Thermal correlation of the spin-½ transverse-field Ising ferromagnet on the three-leg ladder at T = 5

The infinite three-leg ladder has sites A, B and C in each cell (x). With a bare letter meaning cell 0, the bonds of type 1 are the translates of A–A(1), B–B(1) and C–C(1); those of type 2 are the translates of A–B and B–C. Each site has Pauli matrices X, Y, Z, and H is the sum of −XᵢXⱼ over bonds of type 1, −(1/4) XᵢXⱼ over bonds of type 2 and −Zᵢ over sites. Bound ⟨X₁X₂⟩, where spin 1 is on A and spin 2 is on A(1), in any equilibrium state at temperature T = 5 that has all of H's symmetries.

Bounds are rounded outwards (lower ones down, upper ones up), unless marked "about". Gaps come from the printed numbers.

In equilibrium no local operator a can lower the free energy, which gives the energy–entropy balance ⟨a†[H,a]⟩/T ≥ ⟨a†a⟩ ln(⟨a†a⟩/⟨aa†⟩). The right side is convex, and so at least its tangent (1 + t)⟨a†a⟩ − c⟨aa†⟩ whenever c ≥ eᵗ.

Number the nearby sites 3 = A(−1), 4 = B, 5 = A(2), 6 = B(1). Then [H, X₁] = −2iY₁ and [H, Z₁] = 2iY₁X₂ + 2iY₁X₃ + (1/2)iY₁X₄, and so on. Symmetry, with complex conjugation, reduces the averages needed below to m₁ = ⟨X₁X₂⟩, m₂ = ⟨Y₁Y₂⟩, m₃ = ⟨Z₁Z₂⟩, m₄ = ⟨Z₁⟩, m₅ = ⟨X₁X₄⟩, m₆ = ⟨X₂X₃⟩, m₇ = ⟨X₂X₄⟩, m₈ = ⟨Z₁X₂X₃⟩ and m₉ = ⟨Z₁X₂X₄⟩. Each inequality is scaled to whole numbers.

For a lower bound:
a = Z₂ − iX₁Y₂ + Z₁ has ⟨a†a⟩ = 3 − 2m₁ + 2m₂ + 2m₃, ⟨aa†⟩ = 3 + 2m₁ − 2m₂ + 2m₃ and ⟨a†[H,a]⟩ = −4 + 12m₁ − 4m₂ − 4m₃ + 4m₄ + (3/2)m₅ − 4m₆ − m₇, and with t = 0, c = 1 gives −8 + 64m₁ − 48m₂ − 8m₃ + 8m₄ + 3m₅ − 8m₆ − 2m₇ ≥ 0.
a = X₁X₂ + Y₁Y₂ − Z₁Z₂ has ⟨a†a⟩ = 3 + 2m₁ + 2m₂ − 2m₃, ⟨aa†⟩ = 3 + 2m₁ + 2m₂ − 2m₃ and ⟨a†[H,a]⟩ = 8m₁ + 2m₅ + 8m₆ + 2m₇, and with t = 0, c = 1 gives 4m₁ + m₅ + 4m₆ + m₇ ≥ 0.
a = Z₂ − iX₁Y₂ + iY₁X₂ − Z₁ has ⟨a†a⟩ = 4 − 4m₁ − 4m₂ − 4m₃, ⟨aa†⟩ = 4 + 4m₁ + 4m₂ − 4m₃ and ⟨a†[H,a]⟩ = −8 + 16m₁ + 8m₂ + 8m₃ + 2m₅ − 8m₆ − 2m₇, and with t = −1/8, c = 23/26 gives −203 + 1331m₁ + 1123m₂ + 203m₃ + 52m₅ − 208m₆ − 52m₇ ≥ 0.
a = X₂ − iY₂ + X₁Z₂ has ⟨a†a⟩ = 3 − 2m₁ + 2m₄, ⟨aa†⟩ = 3 + 2m₁ − 2m₄ and ⟨a†[H,a]⟩ = 6m₁ − 2m₂ + 4m₄ + m₅ − 4m₆ − m₇ − 2m₈ − (1/2)m₉, and with t = 1/4, c = 9/7 gives 15 + 878m₁ − 56m₂ − 598m₄ + 28m₅ − 112m₆ − 28m₇ − 56m₈ − 14m₉ ≥ 0.
Added with weights 69, 318, 3, 1, these make −1146 + 10559m₁ + m₂ + 57m₃ − 46m₄ + 709m₅ − 16m₆ − 4m₇ − 56m₈ − 14m₉ ≥ 0. As no m exceeds 1 in size, m₁ ≥ 243/10559, about 0.023.

For an upper bound:
a = X₁X₂ + Y₁Y₂ + Z₁Z₂ has ⟨a†a⟩ = 3 − 2m₁ − 2m₂ − 2m₃, ⟨aa†⟩ = 3 − 2m₁ − 2m₂ − 2m₃ and ⟨a†[H,a]⟩ = 8m₁ + 2m₅ − 8m₆ − 2m₇, and with t = 0, c = 1 gives 4m₁ + m₅ − 4m₆ − m₇ ≥ 0.
a = X₂ − iY₂ − X₁Z₂ has ⟨a†a⟩ = 3 + 2m₁ + 2m₄, ⟨aa†⟩ = 3 − 2m₁ − 2m₄ and ⟨a†[H,a]⟩ = 8 + 10m₁ + 2m₂ + 8m₄ + m₅ + 4m₆ + m₇ + 2m₈ + (1/2)m₉, and with t = 1, c = 11/4 gives 77 − 150m₁ + 8m₂ − 158m₄ + 4m₅ + 16m₆ + 4m₇ + 8m₈ + 2m₉ ≥ 0.
a = Z₂ + iX₁Y₂ − iY₁X₂ − Z₁ has ⟨a†a⟩ = 4 + 4m₁ + 4m₂ − 4m₃, ⟨aa†⟩ = 4 − 4m₁ − 4m₂ − 4m₃ and ⟨a†[H,a]⟩ = 8 + 16m₁ + 8m₂ − 8m₃ + 2m₅ + 8m₆ + 2m₇, and with t = 1, c = 11/4 gives 23 − 79m₁ − 87m₂ − 23m₃ + 2m₅ + 8m₆ + 2m₇ ≥ 0.
a = Z₂ + iX₁Y₂ + iY₁X₂ + Z₁ has ⟨a†a⟩ = 4 + 4m₁ − 4m₂ + 4m₃, ⟨aa†⟩ = 4 − 4m₁ + 4m₂ + 4m₃ and ⟨a†[H,a]⟩ = 8 + 16m₁ − 8m₂ + 8m₃ + 16m₄ + 2m₅ + 8m₆ + 2m₇, and with t = 1, c = 11/4 gives 23 − 79m₁ + 87m₂ + 23m₃ + 16m₄ + 2m₅ + 8m₆ + 2m₇ ≥ 0.
Added with weights 43, 1, 10, 10, these make 537 − 1558m₁ + 8m₂ + 2m₄ + 87m₅ + 4m₆ + m₇ + 8m₈ + 2m₉ ≥ 0. As no m exceeds 1 in size, m₁ ≤ 649/1558, about 0.417.

Imposing this for every a on k connected sites, at 12 equally spaced t up to ±0.6875, with stationarity and positive density matrices on k + 1 sites, is a semidefinite program. Gaps are relative to a 14-site cluster's uncertified 0.19.
k | shapes of k sites | unknown averages | m₁ ≥ | m₁ ≤ | gap | time
1 | 2 | 11 | −0.125 | 0.995 | 589% | 0.4 s
2 | 3 | 52 | 0.110 | 0.314 | 107% | 0.4 s
3 | 5 | 324 | 0.165 | 0.234 | 36% | 8 s

At k = 3, the range is [−0.873, 0.873] without the balance inequalities, [0.164, 0.490] with only the negative t, [0.134, 0.236] with only the positive t, and [0.163, 0.241] with four t up to ±0.5625. Leaving out stationarity gives [0.158, 0.238]. At other temperatures, with the t spaced to suit, it is [0.048, 0.052] at T = 20, [0.092, 0.106] at T = 10, [0.251, 0.511] at T = 5/2 and [0.293, 0.777] at T = 5/4.